Two unequal rooms joined by two doors

The hard box 0 < x < 13, 0 < y < 7 has a thin hard wall at x = 7, open for 0 < y < 1 and 4 < y < 6. Bound the lowest levels of the continuum −∇².

Bounds, including those on the lowest level's shift, are rounded outwards (lower ones down, upper ones up). Gaps, percentages and the shift come from the printed numbers.

Without the wall, the first levels are 218π²/8281 = 0.2598 and 365π²/8281 = 0.4350. With the doors shut, the first is 2π²/49 = 0.40284. At energy E, the mode sin qy with q = mπ/7 has κ = √(q² − E), and with unit value at the wall and zero at both ends, its slope drops there by D = κ(coth 7κ + coth 6κ).

Weinstein's method lowers the levels by relaxing ψ = 0 on the wall to the single condition ∫gψ dy = 0. Take g = 1 on (1, 1.25), 3 on (1.25, 3.75), 12 on (3.75, 4), 7 on (6, 6.25) and 1 on (6.25, 7), so that G = ∫g sin qy dy = [cos(q) + 2 cos(5q/4) + 9 cos(15q/4) − 12 cos(4q) + 7 cos(6q) − 6 cos(25q/4) − cos(7q)]/q. At E = 0.39:

m | κ | D | G | G²/D ≤
1 | 0.4342574i | −4.9824 | 10.2797 | −21.20
2 | 0.6447 | 1.290 | 2.453 | 4.67
3 | 1.193 | 2.386 | −1.394 | 0.82
4 | 1.683 | 3.366 | −2.638 | 2.07
5 | 2.1553 | 4.311 | 3.656 | 3.11
6 | 2.6194 | 5.239 | −4.427 | 3.75
7 | 3.079 | 6.158 | −1.366 | 0.31
8 | 3.5357 | 7.071 | 1.402 | 0.28
9 | 3.9906 | 7.981 | 0.651 | 0.06
10 | 4.4443 | 8.889 | −1.505 | 0.26

The later terms add at most 4.81, for a total of at most −1.06. A negative total means that the constraint removes the one level below E, so λ₁ ≥ 0.39. From above, let ψ solve −∇²ψ = Eψ in each room. Across the doors it is piecewise linear, with 0 at the ends and 1 at 0.5, 6 at 4.5, 6 at 5 and 5 at 5.5. Its transform is F = [4 sin(q/2) − 2 sin(q) − 12 sin(4q) + 12 sin(9q/2) + 2 sin(5q) + 8 sin(11q/2) − 10 sin(6q)]/q². At E = 0.394:

m | κ | D | F | F²D ≤
1 | 0.4388388i | −7.0712 | 6.69024 | −316.5
2 | 0.6416 | 1.284 | −7.366 | 69.7
3 | 1.191 | 2.382 | 3.079 | 22.6
4 | 1.682 | 3.364 | 3.302 | 36.7
5 | 2.1544 | 4.309 | −4.408 | 83.8
6 | 2.6186 | 5.237 | 2.990 | 46.9
7 | 3.078 | 6.156 | 0.811 | 4.1
8 | 3.535 | 7.070 | −0.914 | 6.0
9 | 3.990 | 7.980 | 0.667 | 3.6
10 | 4.444 | 8.888 | 0.599 | 3.2

The later terms add at most 36.5, for a total of at most −3.4. This has the sign of ∫|∇ψ|² − Eψ², so λ₁ ≤ 0.394. With several functions of each kind the sums become matrices, whose negative eigenvalues count the levels. The first row below starts afresh, with a constant g on each piece of wall and a single hat function in each door, and later rows subdivide these, most finely near the wall's tips.

functions g, ψ | λ₁ | λ₂ | λ₃ | λ₄ | λ₁'s gap/shift | time
2, 2 | 0.383 to 0.396 | 0.456 to 0.467 | 0.848 to 0.957 | 1.003 to 1.007 | 123% | 0.1 s
9, 7 | 0.3914 to 0.3931 | 0.4621 to 0.4636 | 0.927 to 0.939 | 1.005 to 1.006 | 16% | 0.2 s
18, 14 | 0.39203 to 0.39245 | 0.4626 to 0.4630 | 0.9320 to 0.9349 | 1.005 to 1.006 | 4.0% | 0.3 s
37, 31 | 0.392222 to 0.392258 | 0.4627 to 0.4629 | 0.9333 to 0.9336 | 1.005 to 1.006 | 0.34% | 0.6 s

The shift of λ₁ from the shut room is 0.01058 to 0.01062, and the table divides by the first. That is 7.4% of what removing the wall would give, with 43% of it open.